Ground-state bootstrap of a Kerr oscillator with one-photon driving

A bosonic mode a has, with no cut-off on the number of quanta,
  H = a†²a² + 3(a† + a) − 0.5(a†²a + a†a²).
Bound its lowest eigenvalue E₀ on both sides.

Bounds, including derived ones, are rounded outwards (lower ones down, upper ones up). Widths and growth factors come from the printed numbers, and keep two significant digits.

Means are taken in a ground state, averaged over complex conjugation, so they are real. The equation of motion is
  [a, H] = 2a†a² − a†a − 0.5a² + 3
For y(m, n) = ⟨a†ᵐaⁿ⟩, stationarity is the recursion
  2(m − n) y(m + 1, n + 1) − 0.5(m − 2n) y(m + 1, n) − 0.5(2m − n) y(m, n + 1) + (m − n)(m + n − 1) y(m, n) + 0.5n(n − 7) y(m, n − 1) − 0.5m(m − 7) y(m − 1, n) = 0
Some of its first cases, as ⟨[O, H]⟩ = 0, are
  O = a: 2⟨a†a²⟩ − 0.5⟨a²⟩ − ⟨a†a⟩ + 3 = 0
  O = a²: 4⟨a†a³⟩ − ⟨a³⟩ − 2⟨a†a²⟩ + 2⟨a²⟩ + 5⟨a⟩ = 0
  O = a†a²: 2⟨a†²a³⟩ − 1.5⟨a†²a²⟩ + 2⟨a†a²⟩ − 3⟨a²⟩ + 5⟨a†a⟩ = 0
  O = a³: 6⟨a†a⁴⟩ − 1.5⟨a⁴⟩ − 3⟨a†a³⟩ + 6⟨a³⟩ + 6⟨a²⟩ = 0
No operator lowers the ground energy, so ⟨O†[H, O]⟩ ≥ 0:
  O = a: −2⟨a†²a²⟩ + 1.5⟨a†a²⟩ − 3⟨a⟩ ≥ 0
  O = a†: 2⟨a†²a²⟩ − 1.5⟨a†a²⟩ + 4⟨a†a⟩ + ⟨a⟩ ≥ 0
  O = a†a: 0.5⟨a†a²⟩ − 3⟨a⟩ ≥ 0
  O = a²: −4⟨a†³a³⟩ + 3⟨a†²a³⟩ − 2⟨a†²a²⟩ − 5⟨a†a²⟩ ≥ 0
  O = a†²: 4⟨a†³a³⟩ − 3⟨a†²a³⟩ + 26⟨a†²a²⟩ − 9⟨a†a²⟩ + 32⟨a†a⟩ + 4 ≥ 0

For a short certificate, H equals −4.44 + v†Gv, where the positive pivots of G's Gaussian elimination show that it is a sum of squares:
  v = (a², a†a, a, a†, 1), G = [0.3518, 0, 0.4812, 0, 0.2353; 0, 0.6482, −1.1209, 0.1397, −1.651; 0.4812, −1.1209, 2.62132, −0.2353, 3.208; 0, 0.1397, −0.2353, 0.03248, −0.3477; 0.2353, −1.651, 3.208, −0.3477, 4.40752], pivots ≈ 0.35, 0.65, 0.025, 7.8×10⁻⁴, 0.0057
So E₀ ≥ −4.44.

By themselves, squares O†O with O above degree 2 add nothing, since their leading terms can't cancel. They count in the rows that impose both ⟨O†O⟩ ≥ 0 and ⟨O†[H, O]⟩ ≥ 0. The table has the least and greatest ⟨H⟩ that the constraints allow, for all O up to a degree, from exactly checked semidefinite duals. The width between them is relative to 0.400, the best upper bound's gain over the best coherent state, whose energy is about −4.029.

constraints | free moments | lower | upper | width | seconds
squares only | 8 | −4.42980 | none | — | 0.02
both, degree 2 | 7 | −4.42980 | −4.350 | 0.20 | 0.04
both, degree 3 | 10 | −4.42929448 | −4.42929424 | 6.0×10⁻⁷ | 0.07

A trial state with 70 oscillator states gives E₀ ≤ −4.42929434. With constraints left out at degree 3, each bound's distance from the opposite end of the best interval, [−4.42929448, −4.42929434], grows by the factor in brackets:

restriction | lower | upper
O above degree 2 only annihilates | −4.42961 (×2300) | −4.4271 (×9100)
O above degree 2 has at most one creation operator | −4.42946 (×1200) | −4.42859 (×2900)
⟨O†[H, O]⟩ ≥ 0 only to degree 2, stationarity kept | −4.429328 (×240) | −4.42876 (×2200)
⟨O†O⟩ only to degree 2 | −4.42959 (×2100) | −4.4265 (×12000)

With ⟨H⟩ at most the trial state's energy, the constraints bound other means, beside uncertified values.

mean of | certified at degree 3 | an optimum with squares only
a†a | [1.06073, 1.06074] | 1.06
a†²a² | [0.64875, 0.64876] | 0.65
a† + a | [−1.95943, −1.95941] | −1.96
a†² + a² | [1.35536, 1.35537] | 1.35

The best coherent state, rounded to a = −0.9, gives E₀ ≤ −4.014. On the Fock states |0⟩, |1⟩, |2⟩, |3⟩, |4⟩,
  H = [0, 3, 0, 0, 0; 3, 0, 2.5√2, 0, 0; 0, 2.5√2, 2, 2√3, 0; 0, 0, 2√3, 6, 3; 0, 0, 0, 3, 12],
and the vector (−0.68, 1, −0.68, 0.24, −0.04) gives E₀ ≤ −4.42893. The ratio ⟨a†²a²⟩/⟨a†a⟩² is in [0.5765, 0.5766], so the number distribution is narrower than Poisson's. The variance of a + a† is in [0.6374, 0.6376], below the vacuum's 1.